Handy–Bessis bounds for the well 0.5 exp(2x) + exp(x) − 3 exp(−x) + 0.5 exp(−2x)

A particle on the whole line has H = ½p² + V, with V = 0.5 exp(2x) + exp(x) − 3 exp(−x) + 0.5 exp(−2x) and ħ = m = 1. Bound the lowest level, E₀.

Bounds, including derived ones, are rounded outwards (lower ones down, upper ones up). Widths and widening factors come from the printed numbers.

In z = eˣ the potential is 0.5z² + z − 3z⁻¹ + 0.5z⁻², and a prime is d/dx = z d/dz. The lowest state has no node, so μₜ = ∫zᵗψ dx are the moments of a positive measure. For a test function h, (H − E)h = R with
  R = −0.5h″ + (0.5z² + z − 3z⁻¹ + 0.5z⁻² − E)h.
At E = E₀, ∫Rψ dx = 0. Taking h = zᵗ for any integer t gives
  0.5μₜ₊₂ + μₜ₊₁ − [0.5t² + E]μₜ − 3μₜ₋₁ + 0.5μₜ₋₂ = 0
With μ₀ = 1, in terms of E, μ₁, μ₋₁ and μ₂,
  μ₋₂ = 2E − 2μ₁ + 6μ₋₁ − μ₂
  μ₋₃ = −2 + 12E − 13μ₁ + 37μ₋₁ + 2Eμ₋₁ − 6μ₂
  μ₃ = 6 + μ₁ + 2Eμ₁ − μ₋₁ − 2μ₂
  μ₋₄ = −13 + 80E + 4E² − 86μ₁ − 4Eμ₁ + 244μ₋₁ + 24Eμ₋₁ − 40μ₂ − 2Eμ₂

Their Hankel matrix must be positive, also when weighted by z. Where that fails, some h has R > 0, which the integral above forbids at E₀. At E = −3.4,
  h = z² − 2.7z + 2.71 − 0.52z⁻¹ + 0.03z⁻²
  h″ = 4z² − 2.7z − 0.52z⁻¹ + 0.12z⁻²
  R = 0.5z⁴ − 0.35z³ + 0.055z² − 8.38z + 17.309 − 10.958z⁻¹ + 2.957z⁻² − 0.35z⁻³ + 0.015z⁻⁴
R is positive for z > 0, with minimum 0.0079 at z ≈ 0.312. As h > 0 too, the local energy E + R/h exceeds E, and E₀ > −3.4 (Barta).
At E = 1,
  h = z³ − 10z² + 35z − 41 + 11z⁻¹ − 1.1z⁻² + 0.04z⁻³
  h″ = 9z³ − 40z² + 35z + 11z⁻¹ − 4.4z⁻² + 0.36z⁻³
  R = 0.5z⁵ − 4z⁴ + 2z³ + 41.5z² − 57.5z − 58.55 + 122.92z⁻¹ − 50.16z⁻² + 8.58z⁻³ − 0.67z⁻⁴ + 0.02z⁻⁵
R is positive for z > 0, with minimum 0.15 at z ≈ 1.34. Here h changes sign at z ≈ 0.158 and 1.61. Kept only where h < 0, so that hR < 0, the test function is a trial state of energy below E, so E₀ < 1.
The table has the best bounds found as more moments are used, each with an exactly checked h. Diagonalization guides the search for E. The interval's width is relative to the first excitation energy, E₁ − E₀ ≈ 2.83.

moments | matrix size | E₀ | width | seconds
z⁻² to z² | 3 | ≥ −4.2 | — | 0.03
z⁻³ to z³ | 4 | ≥ −4.2 | — | 0.04
z⁻⁴ to z⁴ | 5 | ≥ −3.4 | — | 0.05
z⁻⁵ to z⁵ | 6 | [−3.4, −0.05] | 1.2 | 0.07
z⁻⁶ to z⁶ | 7 | [−3.2, −1.2] | 0.71 | 0.08
z⁻⁷ to z⁷ | 8 | [−2.76, −1.7] | 0.37 | 0.08
z⁻⁸ to z⁸ | 9 | [−2.76, −2.43] | 0.12 | 0.08
z⁻¹⁰ to z¹⁰ | 11 | [−2.577, −2.517] | 0.021 | 0.1
z⁻¹² to z¹² | 13 | [−2.553, −2.526] | 0.0095 | 0.2
z⁻¹⁴ to z¹⁴ | 15 | [−2.5431, −2.533] | 0.0036 | 0.2
z⁻¹⁶ to z¹⁶ | 17 | [−2.5400, −2.5377] | 8.1×10⁻⁴ | 0.3

With moments from z⁻¹⁰ to z¹⁰: leaving out the matrix weighted by z widens the interval to [−2.69, −2.508], by a factor of 3.0.

E₀ is concave in the coefficient of z⁻¹ in V, with slope ⟨z⁻¹⟩. The same method gives E₀ ≥ −2.8219 at −3.1 and E₀ ≥ −2.266 at −2.9. The chords to E₀ ≤ −2.5377 at −3 put ⟨z⁻¹⟩ in [2.71, 2.85], and diagonalization gives 2.78.

Let E* be the lowest level for V = 0.5 exp(2x) + 0.5 exp(x) − 3 exp(−x) + 0.5 exp(−2x). With test functions h,
  R = −0.5h″ + (0.5z² + 0.5z − 3z⁻¹ + 0.5z⁻² − E)h
  0.5μₜ₊₂ + 0.5μₜ₊₁ − [0.5t² + E]μₜ − 3μₜ₋₁ + 0.5μₜ₋₂ = 0
  μ₋₂ = 2E − μ₁ + 6μ₋₁ − μ₂
  μ₋₃ = −1 + 12E − 7μ₁ + 37μ₋₁ + 2Eμ₋₁ − 6μ₂
  μ₃ = 6 + μ₁ + 2Eμ₁ − μ₋₁ − μ₂
At E = −3.65,
  h = z² − 3z + 3.4 − 0.67z⁻¹ + 0.04z⁻²
  h″ = 4z² − 3z − 0.67z⁻¹ + 0.16z⁻²
  R = 0.5z⁴ − z³ + 1.85z² − 11.085z + 21.595 − 13.7905z⁻¹ + 3.776z⁻² − 0.455z⁻³ + 0.02z⁻⁴
R is positive for z > 0, with minimum 0.010 at z ≈ 0.314. Also h > 0, so E* > −3.65.
At E = 0,
  h = z³ − 10z² + 35z − 40.5 + 9z⁻¹ − 0.7z⁻² + 0.02z⁻³
  h″ = 9z³ − 40z² + 35z + 9z⁻¹ − 2.8z⁻² + 0.18z⁻³
  R = 0.5z⁵ − 4.5z⁴ + 8z³ + 14.25z² − 2.75z − 105.85 + 134.16z⁻¹ − 45.84z⁻² + 6.51z⁻³ − 0.41z⁻⁴ + 0.01z⁻⁵
R is positive for z > 0, with minimum 0.12 at z ≈ 1.32. Here h changes sign at z ≈ 0.141 and 1.69, so E* < 0.
Moments from z⁻¹⁶ to z¹⁶ put E* in [−2.7567, −2.7545], and E* − E₀ in [−0.2190, −0.2145].